Sturmian bounds for He₂H₂⁵⁺ as a piece of the triangular lattice

Nuclei 1–4, of charges 2, 1, 1, 2, are fixed in the xy plane at (0,1), (1,0), (3,0) and (4,1), with x in units of 0.5 and y in units of 0.5√3. An electron in ℝ³, at distances r₁, …, r₄ from them, has H = −½Δ − 2/r₁ − 1/r₂ − 1/r₃ − 2/r₄ in atomic units. We enclose its ground energy E.

Bounds are rounded outwards (lower ones down, upper ones up), and the ratios Mv/v up for E's lower bound and down for its upper one. Gaps and percentages of −E come from the printed bounds.

The point group C₂v makes the sites within {1,4} and {2,3} equivalent. The table gives the distances Rᵢⱼ, the potential of the other charges Zⱼ, and ⟨H⟩ (rounded up) in each nucleus's own 1s orbital. Distances, overlaps and matrices are shown rounded, but used unrounded.
site | to 1 | to 2 | to 3 | to 4 | Σ Zⱼ/Rᵢⱼ | 1s energy
1 | 0 | 1 | 1.73 | 2 | 2.58 | −4.51
2 | 1 | 0 | 1 | 1.73 | 4.15 | −3.74
Site 1 gives E ≤ −4.51, and merging all 6 units of charge gives E ≥ −18.

In the inner product of −½Δ + k²/2, k/rᵢ = Σₙ Pᵢₙ/n, where Pᵢₙ projects on the n² Sturmians of shell n about site i (hydrogen orbitals, all with exponent k). So H ≥ −k²/2 exactly when K = Σ ZᵢPᵢₙ/n is at most k (Birman–Schwinger). Past shell N, replacing 1/n by 1/(N+1) raises K and gives a lower bound on E, while replacing it by 0 gives an upper bound. As Σₙ Pᵢₙ = 1, either leaves a finite matrix.

For N = 1, K ≤ 3 + ½Σ ZᵢPᵢ₁, and that sum's nonzero eigenvalues are those of Mᵢⱼ = S(Rᵢⱼ)Zⱼ, with the overlap S(R) = (1+kR)e^(−kR). For a positive v, the top one lies between the least and greatest (Mv)ᵢ/vᵢ (Collatz–Wielandt). At k = 4.1, S(1) = 0.085, S(1.73) = 0.0067 and S(2) = 0.0025. Here are M, with its columns summed over equivalent sites, and a v:
M | 1,4 | 2,3 | v | Mv/v
1 | 2.005 | 0.091 | 1 | 2.097
2 | 0.182 | 1.085 | 1 | 1.267
So K ≤ 3 + 2.097/2 ≤ 4.1, and E ≥ −8.405.
For the upper bound, K ≥ Σ ZᵢPᵢ₁. At k = 2.35, S(1) = 0.319, S(1.73) = 0.087 and S(2) = 0.052. Here are M, with its columns summed over equivalent sites, and a v:
M | 1,4 | 2,3 | v | Mv/v
1 | 2.104 | 0.406 | 3 | 2.374
2 | 0.812 | 1.319 | 2 | 2.537
So K reaches 2.374 ≥ 2.35, and E ≤ −2.76125.

More shells, with k tuned, give these bounds in interval arithmetic. Only functions invariant under C₂v are needed, as the ground state is positive.
N | functions | tail 6/(N+1) | lower | upper | gap/(−E) | time
1 | 2 | 3 | −8.06 | −2.84 | 104% | 20 ms
2 | 8 | 2 | −5.91 | −3.84 | 41% | 10 ms
3 | 20 | 3/2 | −5.31 | −4.56 | 15% | 10 ms
4 | 40 | 6/5 | −5.16 | −4.84 | 6.4% | 20 ms
6 | 112 | 6/7 | −5.077 | −4.982 | 1.9% | 40 ms
8 | 240 | 2/3 | −5.058 | −5.014 | 0.87% | 90 ms
12 | 728 | 6/13 | −5.047 | −5.031 | 0.32% | 0.9 s
16 | 1632 | 6/17 | −5.0435 | −5.0361 | 0.15% | 5.1 s
17 | 1938 | 1/3 | −5.0431 | −5.0368 | 0.13% | 9.0 s
From N = 8 to 17 the gap falls like N^−2.6. The upper bound passes site 1's −4.51 by N = 3. An uncertified Ritz calculation in 226 Gaussians gives −5.0406.

A cut only misprices the weight beyond it. Here, uncertified, are the N = 17 trial state's weights ⟨Pᵢₙ⟩ in percent, the Gaussians' ⟨1/rᵢ⟩ = −∂E/∂Zᵢ, and the same derivative of the N = 2 lower bound.
site | n=1 | 2 | 3 | 4 | 5 | n>5 | ⟨1/rᵢ⟩ | at N=2
1 | 31.6 | 20.1 | 19.1 | 14.3 | 6.8 | 8.1 | 1.15 | 1.94
2 | 22.2 | 34.2 | 22.2 | 9.9 | 4.8 | 6.7 | 1.08 | 1.23
So ⟨−½Δ⟩ ≈ −5.041 + 4×1.15 + 2×1.08 ≈ 1.7. Cutting only some sites from 12 shells to 2 drops the lower bound from −5.047 to −5.492 for {1,4} (8.8% of −E) and −5.222 for {2,3} (3.5%).

Taking one nucleus away, with the others fixed, releases its repulsion less the rise in E:
removed | N | new E | repulsion lost | net energy released
1 | 12 | [−3.7091, −3.6998] | [5.1547, 5.1548] | [3.811, 3.828]
2 | 12 | [−4.161, −4.143] | [4.1547, 4.1548] | [3.254, 3.279]
Losing nucleus 1 provably releases most among these.